Hydrogen in a spherical cavity: hypervirial bounds

In atomic units, H = −½∇² − 1/r acts in the 3D continuum region r < 4, with ψ = 0 at r = 4. Use moments of the density to locate E, the lowest level with ℓ = 1, and its force on the wall at r = R = 4, meaning −∂E/∂R at fixed potential. Levels are counted within that sector.

Bounds, including intermediate ones, are rounded outwards (lower ones down, upper ones up). Gaps come from the printed numbers.

With r = 4x and e = 32E, u = r × (radial function) obeys −u″ + Qu = eu, where Q = 2/x² − 8/x. Let ∫u² dx = 1 and w = u′(1)². For g(0) = 0, the commutator with g∂ + ∂g gives ⟨Dg⟩ = g(1)w, where Dg = ½g‴ + 2(e − Q)g′ − Q′g. So
  g = x: w = 2e + 8⟨1/x⟩
  g = x²: w = 4e⟨x⟩ − 4⟨1/x⟩ + 24
  g = x³: w = 6e⟨x²⟩ − 5 + 40⟨x⟩
  g = x⁴: w = 8e⟨x³⟩ + 56⟨x²⟩
  g = x⁵: w = 10e⟨x⁴⟩ + 14⟨x²⟩ + 72⟨x³⟩
  g = x⁶: w = 12e⟨x⁵⟩ + 40⟨x³⟩ + 88⟨x⁴⟩
  g = x⁷: w = 14e⟨x⁶⟩ + 81⟨x⁴⟩ + 104⟨x⁵⟩
If Dg > 0 inside and g(1) ≤ 0, the two sides have opposite signs, so no level has that e. Dg is linear in e, so checking two energies excludes all between. The windows below are placed knowing the levels, from local-energy bounds.

Removing the wall at r = 4 lowers every level, to the Coulomb level n = 1 + 1 = 2, so E ≥ −1²/(2·2²) = −0.1250. The search therefore starts at e = −4.

g = x + 2x² − 23x³ + 41x⁴ − 28x⁵ + 7x⁶ has g(1) = 0 and
  x·Dg = e(2x + 8x² − 138x³ + 328x⁴ − 280x⁵ + 84x⁶) + 163x − 920x² + 1904x³ − 1736x⁴ + 616x⁵.
At e = −4 that is 155x − 952x² + 2456x³ − 3048x⁴ + 1736x⁵ − 336x⁶, which stays above 5.4x on 0 < x < 1, coming closest near x = 0.83.
At e = 0 that is 163x − 920x² + 1904x³ − 1736x⁴ + 616x⁵, which stays above 0.38x on 0 < x < 1, coming closest near x = 0.52.
This excludes −4 ≤ e ≤ 0.

g = 2x − x² + 61x³ − 301x⁴ + 501x⁵ − 355x⁶ + 93x⁷ has g(1) = 0 and
  x·Dg = e(4x − 4x² + 366x³ − 2408x⁴ + 5010x⁵ − 4260x⁶ + 1302x⁷) + 20 − 329x + 2440x² − 9842x³ + 21872x⁴ − 23707x⁵ + 9672x⁶.
At e = 0 that is 20 − 329x + 2440x² − 9842x³ + 21872x⁴ − 23707x⁵ + 9672x⁶, which stays above 1 on 0 < x < 1, coming closest near x = 0.22.
At e = 3.5 that is 20 − 315x + 2426x² − 8561x³ + 13444x⁴ − 6172x⁵ − 5238x⁶ + 4557x⁷, which stays above 0.0075 on 0 < x < 1, coming closest near x = 0.50.
This excludes 0 ≤ e ≤ 3.5.

g = x + x² − 85x³ + 358x⁴ − 582x⁵ + 418x⁶ − 111x⁷ has g(1) = 0 and
  x·Dg = e(2x + 4x² − 510x³ + 2864x⁴ − 5820x⁵ + 5016x⁶ − 1554x⁷) + 4 + 449x − 3400x² + 11900x³ − 25184x⁴ + 27793x⁵ − 11544x⁶.
At e = 15 that is 4 + 479x − 3340x² + 4250x³ + 17776x⁴ − 59507x⁵ + 63696x⁶ − 23310x⁷, which stays above 0.78 on 0 < x < 1, coming closest near x = 0.68.
At e = 18 that is 4 + 485x − 3328x² + 2720x³ + 26368x⁴ − 76967x⁵ + 78744x⁶ − 27972x⁷, which stays above 0.64 on 0 < x < 1, coming closest near x = 0.33.
This excludes 15 ≤ e ≤ 18.

Local-energy bounds show that the lowest level is the only one between e = 3.5 and 15, with the next Δ ≈ 35.8 higher. For each degree of g, linear programs extend chains of excluded windows inwards from those two values until the steps become small, each aimed part of the way to the known level and checked exactly. On what is left, any g with g(1) = 1 puts w between the extremes of Dg.
degree | new windows | e ≥ | e ≤ | gap/Δ | w ≥ | w ≤ | seconds
4 | 0 | 3 | 15 | 0.34 | 23 | 49 | 0.06
6 | 0 | 3 | 15 | 0.34 | 23 | 48 | 0.09
8 | 14 | 4.47 | 4.80 | 0.0092 | 25.48 | 26.17 | 0.4
10 | 32 | 4.590 | 4.603 | 3.6e-4 | 25.732 | 25.758 | 0.9
12 | 4 | 4.5910 | 4.5996 | 2.4e-4 | 25.733 | 25.752 | 0.3
14 | 12 | 4.5924 | 4.5944 | 5.6e-5 | 25.7363 | 25.7404 | 0.7
The best of these give 0.143512 ≤ E ≤ 0.143575, and the force w/(2R³) = w/128 lies between 0.201064 and 0.201097.

The eigenfunction has e ≈ 4.59, ⟨1/x⟩ ≈ 2.069, ⟨x⟩ ≈ 0.5450 and ⟨x²⟩ ≈ 0.3243 (uncertified), so the first relation reads w ≈ 9.18 + 16.55 ≈ 25.7.